Building Bazley's bound for ¹A₁, ³B₂ and ¹B₂ in two electrons on charges 3/2, 1 and 3/2 (isosceles triangle with apex angle 120°, R = 1.25 bohr)

Two electrons move in the continuum around fixed point charges: X(1) and X(3) are each a distance R from X(2), at an angle of 120°, where R = 1.25. In atomic units Ĥ = h₁ + h₂ + 1/r₁₂, with h = −∇²/2 − (3/2)/r_X(1) − 1/r_X(2) − (3/2)/r_X(3). Energies omit the Coulomb energy among the centres, 2·(3/2)/1.25 + (9/4)/2.165 ≈ 3.439. The point group is C2v, with X(1) at (0, 1.08, −0.16), X(2) at (0, 0, 0.47) and X(3) at (0, −1.08, −0.16). In each of the sectors ¹A₁ (totally symmetric), ³B₂ (transforming like y) and ¹B₂, the levels are E₀ ≤ E₁ ≤ …, with each multiplet counted once. Which configurations carry the lower bound on E₀?

Bounds are rounded outwards (lower ones down, upper ones up). Gaps and percentages come from the printed numbers.

The states of h below −0.407 are counted by the eigenvalues above 1 of its Birman–Schwinger kernel. Expanding that in 1518 Sturmians, with a bound on the rest, shows that eigenvalue number 30 is at most 0.967, so there are only 29: 12×a₁ + 7×b₂ + 7×b₁ + 3×a₂. Gaussian orbitals |i⟩ approximate those, and 5×a₁ + 3×b₂ + a₂ + 2×b₁ more, marked °, allow for correlation. Bounds on their residuals prove h ≥ Σ eᵢ|i⟩⟨i| − 0.407(1 − P), where P projects on all 40. These are the main ones used below, with their radius about the centre of charge, their mean inverse distance from each kind of centre (which shows where they sit) and their e:

orbital | √⟨r²⟩ | ⟨1/r_X(1)⟩ | ⟨1/r_X(2)⟩ | e
1a₁ | 1.15 | 0.99 | 1.19 | −2.9770
1b₂ | 1.47 | 1.12 | 0.75 | −2.3025
2a₁ | 1.76 | 0.66 | 0.92 | −1.5696
1b₁ | 1.96 | 0.56 | 0.63 | −1.4146
3a₁ | 2.5 | 0.55 | 0.63 | −1.2024
4a₁ | 2.6 | 0.55 | 0.46 | −1.0675
2b₂ | 2.9 | 0.45 | 0.44 | −0.9252
3b₂ | 3.3 | 0.42 | 0.38 | −0.8927
7a₁ | 4.9 | 0.28 | 0.32 | −0.6231
8a₁ | 5.1 | 0.29 | 0.26 | −0.5674
7b₂ | 6.2 | 0.23 | 0.22 | −0.4937
13a₁° | 3.4 | 0.60 | 0.81 | −0.3168
14a₁° | 3.2 | 0.92 | 0.57 | −0.2151
9b₂° | 3.3 | 0.78 | 0.65 | −0.0900

Without repulsion a configuration has its bare energy, the sum of its e. A state with an electron outside P is only known to lie above −2.9770 − 0.407 = −3.3840, a ceiling on every bound from these orbitals. Bazley's projection restores part of the repulsion: by Cauchy–Schwarz, 1/r₁₂ is at least the operator that is (Q r₁₂ Q)⁻¹ on a set Q of configurations and 0 elsewhere, so that replacement lowers every level. A bound is set either by an eigenvalue of the matrix inside Q or by something left outside. Q starts from the lowest configuration. Each later step adds the lowest one outside if that holds the bound down, and otherwise the one that gains most at that step. The first few give a certificate: with their bare energies D on a diagonal and a rounded matrix M ≥ Q r₁₂ Q, completing squares in D + M⁻¹ − x leaves as many negative ones as there are eigenvalues below x. That is done with the exact M⁻¹ and shown rounded, without terms under 0.0005, and rounding M and x can leave it a little below the table's row for the same configurations. The conclusions use each table's last row, and not these short certificates.

¹A₁ has 17·18/2 (a₁⊗a₁) + 10·11/2 (b₂⊗b₂) + 9·10/2 (b₁⊗b₁) + 4·5/2 (a₂⊗a₂) = 263 configurations. From above, 256 correlated Gaussians give −5.1604, which leaves 0.7936 to recover from bare (1a₁)².

added to Q | its bare energy | bound set by | E₀ ≥ | recovered
(1a₁)² | −2.9770 − 2.9770 = −5.9540 | Q's matrix | −5.2761 | 85.4%
(1b₂)² | −2.3025 − 2.3025 = −4.6050 | Q's matrix | −5.2545 | 88.1%
1a₁ 3a₁ | −2.9770 − 1.2024 = −4.1794 | Q's matrix | −5.2409 | 89.9%
(2a₁)² | −1.5696 − 1.5696 = −3.1392 | Q's matrix | −5.2359 | 90.5%
1a₁ 13a₁° | −2.9770 − 0.3168 = −3.2938 | Q's matrix | −5.2312 | 91.1%
1a₁ 7a₁ | −2.9770 − 0.6231 = −3.6001 | Q's matrix | −5.2248 | 91.9%
(1b₁)² | −1.4146 − 1.4146 = −2.8292 | Q's matrix | −5.2224 | 92.2%
all 263 |  | Q's matrix | −5.1865 | 96.7%

For the first three, with x = −5.242:

rows of M | rows of M⁻¹, to four decimals | diagonal of D + M⁻¹ − x
1.476  −0.393  0.345 | 0.7341  0.1393  −0.0837 | 0.0221
−0.393  1.854  −0.362 | 0.1393  0.5820  0.0671 | 1.2190
0.345  −0.362  2.425 | −0.0837  0.0671  0.4343 | 1.4969

The quadratic form is about 1.497(v₃ − 0.056v₁ + 0.045v₂)² + 1.216(v₂ + 0.118v₁)² + 0.0006v₁². Outside Q nothing is below 1a₁ 2a₁ at −4.5466, so E₀ ≥ −5.242, against the table's −5.2409.

³B₂ has 17·10 (a₁⊗b₂) + 9·4 (b₁⊗a₂) = 206 configurations. From above, 256 correlated Gaussians give −4.7551, which leaves 0.5244 to recover from bare 1a₁ 1b₂.

added to Q | its bare energy | bound set by | E₀ ≥ | recovered
1a₁ 1b₂ | −2.9770 − 2.3025 = −5.2795 | Q's matrix | −4.8025 | 91.0%
1b₂ 3a₁ | −2.3025 − 1.2024 = −3.5049 | Q's matrix | −4.7888 | 93.6%
1b₂ 2a₁ | −2.3025 − 1.5696 = −3.8721 | Q's matrix | −4.7860 | 94.1%
1b₂ 13a₁° | −2.3025 − 0.3168 = −2.6193 | Q's matrix | −4.7832 | 94.6%
1b₂ 7a₁ | −2.3025 − 0.6231 = −2.9256 | Q's matrix | −4.7791 | 95.4%
1a₁ 3b₂ | −2.9770 − 0.8927 = −3.8697 | Q's matrix | −4.7763 | 96.0%
1a₁ 9b₂° | −2.9770 − 0.0900 = −3.0670 | Q's matrix | −4.7741 | 96.4%
all 206 |  | Q's matrix | −4.7617 | 98.7%

For the first three, with x = −4.79:

rows of M | rows of M⁻¹, to four decimals | diagonal of D + M⁻¹ − x
2.11  −0.46  −0.21 | 0.4957  0.0798  0.0442 | 0.0062
−0.46  2.82  0.07 | 0.0798  0.3677  −0.0040 | 1.6528
−0.21  0.07  2.23 | 0.0442  −0.0040  0.4527 | 1.3706

The quadratic form is about 1.653(v₂ + 0.048v₁ − 0.002v₃)² + 1.371(v₃ + 0.032v₁)² + 0.0009v₁². Outside Q nothing is below 1a₁ 2b₂ at −3.9022, so E₀ ≥ −4.79, against the table's −4.7860.

¹B₂ has 17·10 (a₁⊗b₂) + 9·4 (b₁⊗a₂) = 206 configurations. From above, 256 correlated Gaussians give −4.3732, which leaves 0.9063 to recover from bare 1a₁ 1b₂.

added to Q | its bare energy | bound set by | E₀ ≥ | recovered
1a₁ 1b₂ | −2.9770 − 2.3025 = −5.2795 | Q's matrix | −4.5159 | 84.3%
1a₁ 3b₂ | −2.9770 − 0.8927 = −3.8697 | Q's matrix | −4.5044 | 85.5%
1b₂ 4a₁ | −2.3025 − 1.0675 = −3.3700 | Q's matrix | −4.4927 | 86.8%
1a₁ 9b₂° | −2.9770 − 0.0900 = −3.0670 | Q's matrix | −4.4813 | 88.1%
1a₁ 7b₂ | −2.9770 − 0.4937 = −3.4707 | Q's matrix | −4.4737 | 88.9%
1b₂ 14a₁° | −2.3025 − 0.2151 = −2.5176 | Q's matrix | −4.4675 | 89.6%
1b₂ 8a₁ | −2.3025 − 0.5674 = −2.8699 | Q's matrix | −4.4619 | 90.2%
all 206 |  | Q's matrix | −4.4184 | 95.0%

For the first three, with x = −4.495:

rows of M | rows of M⁻¹, to four decimals | diagonal of D + M⁻¹ − x
1.311  −0.308  −0.254 | 0.7965  0.0778  0.0795 | 0.0120
−0.308  3.297  −0.142 | 0.0778  0.3116  0.0239 | 0.9369
−0.254  −0.142  2.684 | 0.0795  0.0239  0.3814 | 1.5064

The quadratic form is about 1.506(v₃ + 0.053v₁ + 0.016v₂)² + 0.937(v₂ + 0.082v₁)² + 0.0015v₁². Outside Q nothing is below 1a₁ 2b₂ at −3.9022, so E₀ ≥ −4.495, against the table's −4.4927.

Taking out of the full Q every configuration with an orbital of one symmetry lowers the bounds by:

orbitals | ¹A₁ | ³B₂ | ¹B₂
a₁ | 0.7675 (to bare (1a₁)²) | 0.5178 (to bare 1a₁ 1b₂) | 0.8611 (to bare 1a₁ 1b₂)
b₂ | 0.0287 | 0.5178 (to bare 1a₁ 1b₂) | 0.8611 (to bare 1a₁ 1b₂)
b₁ | 0.0086 | 0.0017 | 0.0094
a₂ | 0.0010 | 0.0017 | 0.0094

The full bounds took 29 s. In the vector that attains each (uncertified), the slack comes from the projected repulsion and from replacing h by e. Those two parts reach from the unrounded bound up to that vector's own true energy, and so need not add up to the gap to the Gaussians' upper bound. That gap is also given relative to the ionization energy (the ion's ground energy, from a separate trial function, less this level's upper bound: −2.976 + 5.160 = 2.184 for ¹A₁, −2.976 + 4.755 = 1.779 for ³B₂, −2.976 + 4.373 = 1.397 for ¹B₂).

sector | leading weights | true − projected repulsion | ⟨h₁ + h₂⟩ − bare | gap
¹A₁ | (1a₁)² 0.961, (1b₂)² 0.022, 1a₁ 3a₁ 0.0078 | 0.7314 − 0.7042 = 0.0272 | 0.0038 | 0.0261 (1.2%)
³B₂ | 1a₁ 1b₂ 0.991, 1b₂ 3a₁ 0.0037, 1b₂ 2a₁ 0.0014 | 0.5062 − 0.5019 = 0.0043 | 0.0028 | 0.0066 (0.37%)
¹B₂ | 1a₁ 1b₂ 0.960, 1a₁ 3b₂ 0.015 | 0.8383 − 0.7910 = 0.0473 | 0.0074 | 0.0452 (3.2%)